A lower bound from overlapping impurity models for a 12-site piece of the triangular lattice in the Hubbard model

The sites, with one orbital each, lie on a triangular grid:

   1   2           3
 4   5       6   7
       8   9      10
            11  12

The 14 nearest-neighbour bonds are 1–2, 4–5, 6–7, 8–9, 11–12, 1–4, 1–5, 2–5, 3–7, 5–8, 6–9, 7–10, 9–11 and 10–12. The Hamiltonian is H = −t Σ hᵢⱼ + U Σ nᵢ↑nᵢ↓, where hᵢⱼ = Σσ (c†ᵢσ cⱼσ + h.c.) hops along a bond. Here t = 1 and U = 4, so energies are in units of t.

We bound E₀, the lowest energy of this finite lattice model with 12 electrons, by writing H as small impurity models plus free electrons.

Bounds are rounded outwards (lower ones down, upper ones up). Gaps and their percentages come from the printed numbers.

The one-electron levels are −2.718, −2.157, −1.414, −1.130, −0.220, 0 (twice), 1, 1.201, 1.414, 1.797 and 2.227, so 12 free electrons leave an open shell, with two in the two orbitals at 0. The best determinant found, with Sᶻ = 1, gives −5.978 and a Lanczos vector of spin 1 over 853,776 determinants gives E₀ ≤ −7.109. The difference, 1.131, serves as the correlation energy.

Let P be the spin-summed density matrix of free electrons at a temperature τ. For τ = 0.7, the best of seven tried for single sites, the chemical potential is 0.09 and the occupations, each rounded from its full value, are 1.96, 1.92, 1.79, 1.70, 1.22, 1.06 (×2), 0.43, 0.34, 0.26, 0.16 and 0.09. In P, site i is tied to just one other orbital, its bath fᵢ ∝ Σ Pᵢⱼcⱼ over j ≠ i. Since 4n↑n↓ = 2(n − 1)² + 2(n − 1), we take from H, for each site, the two-orbital piece 2(nᵢ − 1)² − vΣσ(c†ᵢσfᵢσ + h.c.) + a(nᵢ − 1) + b(Σσ f†ᵢσfᵢσ − 1), with fᵢ normalized. What remains has no interaction, and the lowest energies of all the parts add up to a lower bound, although the fᵢ overlap. A piece's lowest energy is taken over all electron numbers. Below, fᵢ is row i of 100P, rounded and without its smallest entries, for the first of the equivalent sites; v, a and b are tuned; and the slack is the piece's mean in the symmetry-averaged trial state less its bound.

sites | fᵢ ∝ | v | a | b | energy ≥ | slack
1 | 43c₂ + 43c₄ + 40c₅ − 8c₈ − 4c₉ | 0.7 | −0.09 | −0.49 | −0.7329 | 0.109
2, 4 | 43c₁ + 39c₅ − 9c₄ − 4c₈ − 4c₉ | 0.43 | −0.18 | −0.19 | −0.3190 | 0.180
3 | 50c₇ − 5c₁₂ − 4c₉ | 0.4 | −0.33 | −0.2 | −0.2820 | 0.125
5 | 44c₈ + 40c₁ + 39c₂ + 39c₄ − 4c₆ − 4c₁₁ | 0.79 | −0.12 | −0.55 | −0.8850 | 0.139
6 | 46c₇ + 46c₉ − 10c₁₂ − 4c₅ | 0.52 | −0.32 | −0.17 | −0.4442 | 0.130
7 | 50c₃ + 46c₆ + 45c₁₀ − 9c₁₁ − 4c₈ | 0.83 | 0.01 | 0 | −0.9380 | 0.134
8 | 46c₉ + 44c₅ − 8c₁ − 4c₂ − 4c₄ − 4c₇ − 4c₁₂ | 0.54 | −0.24 | −0.01 | −0.4754 | 0.143
9 | 46c₆ + 46c₈ + 45c₁₁ − 9c₁₀ − 4c₁ − 4c₂ − 4c₃ − 4c₄ | 0.7 | −0.17 | −0.07 | −0.7213 | 0.139
10 | 51c₁₂ + 45c₇ − 9c₉ | 0.54 | −0.3 | −0.16 | −0.4732 | 0.122
11 | 50c₁₂ + 45c₉ − 9c₇ − 4c₅ | 0.57 | −0.32 | −0.17 | −0.5180 | 0.121
12 | 51c₁₀ + 50c₁₁ − 10c₆ − 5c₃ − 4c₈ | 0.61 | −0.16 | 0 | −0.5793 | 0.088

The 12 pieces add up to at least −6.6873. H's one-body matrix less theirs has eigenvalues e = −0.283, 0.060, 0.316 (twice), 0.318 (twice), 0.321, 0.323, 0.373, 0.571, 0.895 and 1.072, and the remainder is Σ e(n − 1) over those orbitals. With 12 electrons Σ e(n − 1) is at least −2.510, so E₀ ≥ −2.51 − 6.6873 = −9.1973. The 12 pieces' slacks add up to 1.610, which is 77% of the 2.0883 between this and the upper bound.

With P unrounded, τ sets how far the baths reach. A piece can also be a bond with its baths (orthogonalized to it and each other), any one-body terms and tuned shares of U. Each bound is found and verified in about 0.3 s for sites and 1.2 s for bonds, and gaps are shares of the correlation energy.

τ | neighbours' share of Σ Pᵢⱼ², i ≠ j | E₀ ≥ from 12 sites | gap | E₀ ≥ from 14 bonds | gap
0.1 | 90% | −9.738 | 232% | −8.138 | 91%
0.2 | 91% | −9.399 | 202% | −8.099 | 88%
0.3 | 93% | −9.259 | 190% | −8.067 | 85%
0.5 | 96% | −9.193 | 184% | −7.970 | 76%
0.7 | 98% | −9.192 | 184% | −7.884 | 69%
1 | 99% | −9.193 | 184% | −7.820 | 63%
2 | 99.9% | −9.251 | 189% | −7.940 | 73%

Without baths, the bounds and gaps are −15.047 (702%) for sites, −12.802 (503%) for bonds, −9.743 (233%) for triples and −8.120 (89%) for connected sets of four. At best, −7.820 ≤ E₀ ≤ −7.109. At other U, the best of those temperatures give:

U | best determinant | E₀ ≤ | τ | E₀ ≥ from sites | gap | τ | E₀ ≥ from bonds | gap
0.5 | −13.8641 | −13.9030 | 0.1 | −14.1966 | 755% | 0.2 | −13.9922 | 229%
1 | −12.470 | −12.625 | 0.2 | −13.227 | 388% | 0.2 | −12.824 | 128%
2 | −9.771 | −10.369 | 0.3 | −11.617 | 209% | 0.2 | −10.813 | 74%
8 | −3.184 | −4.084 | 2 | −6.113 | 225% | 2 | −4.693 | 68%